Interstitial ordering on the NbO net, with V₁, V₂ and W

The infinite NbO net consists of the integer points (x, y, z) with one or two odd coordinates, with metric R² = x² + y² + z². Each site has an occupation n = 0 or 1, and H = Σ V nᵢnⱼ + Σ W nᵢnⱼnₖ, counting each pair once, with couplings labelled by symmetry class. The particles model guest atoms in the octahedral holes of a bcc metal, ignoring any lower symmetry of the host. W acts on every image of the equilateral triangle (1,0,0), (0,1,0), (0,0,1) (8/3 per site).

class | R² | example | pairs per site
1 | 1 | (1,0,0) to (1,1,0) | 2
2 | 2 | (1,0,0) to (0,1,0) | 4

Bound the least energy per site E₀ at each filling θ from 0 to 1, for (V₁, V₂, W) = (3, −1, 1), (8, 2, −1), (4, 1, −1), (8, 1, 2) and (10, −3, −1).

With spatial averages θ = ⟨n⟩, P = ⟨nᵢnⱼ⟩ and T = ⟨nᵢnⱼnₖ⟩, the energy per site is E = 2V₁P₁ + 4V₂P₂ + (8/3)WT. An inequality that holds in every state of a small cluster can be averaged over all the cluster's symmetry images. That makes it a linear constraint on these moments in any configuration, periodic or not. Below, a, b, c, … are the values on a cluster's sites, in order, and brackets give the classes of their pairs. Coexisting domains of two structures attain the chord between their points (θ, E). Kanamori's method proves a chord to be E₀ by writing E minus the chord as a sum of nonnegative terms.

For (3, −1, 1), E = 6P₁ − 4P₂ + (8/3)T. A search of periodic cells suggests these structures, with moments (θ, P₁, P₂, T):
I: the empty lattice; (0, 0, 0, 0); E = 0
II: particles only at (1,0,0), (0,1,0), with periods (2,0,0), (0,2,0), (0,0,2) (6-site cell); (1/3, 0, 1/6, 0); E = −2/3
III: particles only where x + y + z ≡ 0 mod 2 (6-site cell); (1/2, 0, 1/2, 1/2); E = −2/3
IV: vacancies only where y + z ≡ 0 mod 2 (3-site cell); (2/3, 1/3, 1/3, 0); E = 2/3
V: the full lattice; (1, 1, 1, 1); E = 14/3

On the equilateral triangle a (1,0,0), b (0,1,0), c (0,0,1) [all pairs in class 2; abc in T], ⟨a(1−b)(1−c) + b(1−a)(1−c) + c(1−a)(1−b)⟩ = 3θ − 6P₂ + 3T, so L₁ = θ − 2P₂ + T ≥ 0.
Chord I–II is exact, as E + 2θ = 2L₁ + 6P₁ + (2/3)T ≥ 0.
On the 5-site cluster a (1,0,0), b (0,1,0), c (1,1,0), d (0,0,1), e (1,0,1), add these lines, whose means follow the arrows:
  −(a + c + e) → −3θ
  ac + ae + bc + de → 4P₁
  ce − bd → 0, in class 2
  abd → T
Over 2⁵ states the least sum is −1, so L₂ = 1 − 3θ + 4P₁ + T ≥ 0.
Chord II–III is exact, as E + 2/3 = 2L₁ + (2/3)L₂ + (10/3)P₁ ≥ 0.
On (1,0,0), (1,1,0) [in class 1], L₃ = ⟨(1−a)(1−b)⟩ = 1 − 2θ + P₁ ≥ 0.
On (1,0,0), (0,1,0), (1,1,0) [ac, bc in class 1; ab in 2], the integer N = a+b+c has ⟨N⟩ = 3θ and ⟨N²⟩ = 3θ + 4P₁ + 2P₂, so (N−1)(N−2) ≥ 0 gives L₄ = 1 − 3θ + 2P₁ + P₂ ≥ 0.
Chord III–IV is exact, as E − (8θ − 14/3) = (8/3)L₁ + (10/3)L₃ + (4/3)L₄ ≥ 0.
On (1,0,0), (0,1,0) [in class 2], L₅ = ⟨(1−a)(1−b)⟩ = 1 − 2θ + P₂ ≥ 0.
Chord IV–V is exact, as E − (12θ − 22/3) = (8/3)L₁ + 6L₃ + (4/3)L₅ ≥ 0.

So at chemical potential μ the ground state has θ = 1/3 for −2 < μ < 0, θ = 1/2 for 0 < μ < 8 and θ = 2/3 for 8 < μ < 12. A linear program at fixed θ also bounds E₀, starting from the range that the one-site moment leaves each term alone (Fréchet's inequalities). The table gives its bound at the θ of II, III and IV as larger clusters are admitted, and the worst gap there, relative to the 3/2 by which III beats a random arrangement with the same θ, which has E = 5/6.

θ | 1/3 | 1/2 | 2/3 | gap
each term alone (Fréchet) | −4/3 | −2 | −2/3 | 89%
plus L on ≤ 3 sites | −2/3 | −2/3 | 2/3 | 0
plus L on ≤ 5 sites | −2/3 | −2/3 | 2/3 | 0

For (8, 2, −1), E = 16P₁ + 8P₂ − (8/3)T. The candidates are:
I: θ = 0, E = 0
VI: particles only where y + z ≡ 0 mod 2 (3-site cell); (1/3, 0, 0, 0); E = 0
III: θ = 1/2, E = 8/3
IV: θ = 2/3, E = 8
V: θ = 1, E = 64/3

On the sites of L₁, ⟨ab(1−c) + ac(1−b) + bc(1−a)⟩ = 3P₂ − 3T, so L₆ = P₂ − T ≥ 0.
Chord I–VI is exact, as E = (8/3)L₆ + 16P₁ + (16/3)P₂ ≥ 0.
Chord VI–III is exact, as E − (16θ − 16/3) = (16/3)L₄ + (8/3)L₆ + (16/3)P₁ ≥ 0.
On the sites of L₂, add:
  −(b + d) − 2(a + c + e) → −8θ
  ac + ae + bc + de → 4P₁
  ab + ad + ce → 3P₂
  −abd → −T
Over 2⁵ states the least sum is −3, so L₇ = 3 − 8θ + 4P₁ + 3P₂ − T ≥ 0.
Chord III–IV is exact, as E − (32θ − 40/3) = (16/3)L₃ + (8/3)L₇ ≥ 0.
On the sites of L₁, L₈ = ⟨(1−a)(1−b)(1−c)⟩ = 1 − 3θ + 3P₂ − T ≥ 0.
Chord IV–V is exact, as E − (40θ − 56/3) = 16L₃ + (8/3)L₈ ≥ 0.
So θ = 1/3 for 0 < μ < 16, θ = 1/2 for 16 < μ < 32 and θ = 2/3 for 32 < μ < 40.

For (4, 1, −1), E = 8P₁ + 4P₂ − (8/3)T. The candidates are:
I: θ = 0, E = 0
VI: θ = 1/3, E = 0
III: θ = 1/2, E = 2/3
VII: vacancies only at (1,0,0), (0,0,1), with periods (2,0,0), (0,2,0), (0,0,2) (6-site cell); (2/3, 1/3, 1/2, 1/2); E = 10/3
V: θ = 1, E = 28/3

Chord I–VI is exact, as E = (8/3)L₆ + 8P₁ + (4/3)P₂ ≥ 0.
Chord VI–III is exact, as E − (4θ − 4/3) = (4/3)L₄ + (8/3)L₆ + (16/3)P₁ ≥ 0.
Chord III–VII is exact, as E − (16θ − 22/3) = (16/3)L₃ + 2L₆ + (2/3)L₇ ≥ 0.
Chord VII–V is exact, as E − (18θ − 26/3) = 8L₃ + 2L₆ + (2/3)L₈ ≥ 0.
So θ = 1/3 for 0 < μ < 4, θ = 1/2 for 4 < μ < 16 and θ = 2/3 for 16 < μ < 18.

For (8, 1, 2), E = 16P₁ + 4P₂ + (16/3)T. The candidates are:
I: θ = 0, E = 0
VI: θ = 1/3, E = 0
IV: θ = 2/3, E = 20/3
V: θ = 1, E = 76/3

Chord I–VI is exact, as E = 16P₁ + 4P₂ + (16/3)T ≥ 0.
On the octahedron a (1,0,0), b (0,1,0), c (1,1,0), d (0,0,1), e (1,0,1), f (0,1,1), add:
  −(a + b + c + d + e + f) → −6θ
  ac + ae + bc + bf + de + df → 6P₁
  abd + cef → 2T
Over 2⁶ states the least sum is −2, so L₉ = 1 − 3θ + 3P₁ + T ≥ 0.
Chord VI–IV is exact, as E − (20θ − 20/3) = 4L₄ + (8/3)L₉ + (8/3)T ≥ 0.
Chord IV–V is exact, as E − (56θ − 92/3) = (16/3)L₁ + 16L₃ + (44/3)L₅ ≥ 0.
So θ = 1/3 for 0 < μ < 20 and θ = 2/3 for 20 < μ < 56.

For (10, −3, −1), E = 20P₁ − 12P₂ − (8/3)T. The candidates are:
I: θ = 0, E = 0
III: θ = 1/2, E = −22/3
V: θ = 1, E = 16/3

Chord I–III is exact, as E + (44/3)θ = (44/3)L₁ + (52/3)L₆ + 20P₁ ≥ 0.
Chord III–V is exact, as E − ((76/3)θ − 20) = (44/3)L₁ + 20L₃ + (52/3)L₆ ≥ 0.
So θ = 1/2 for −44/3 < μ < 76/3.

The searches whose results were kept took 1 s.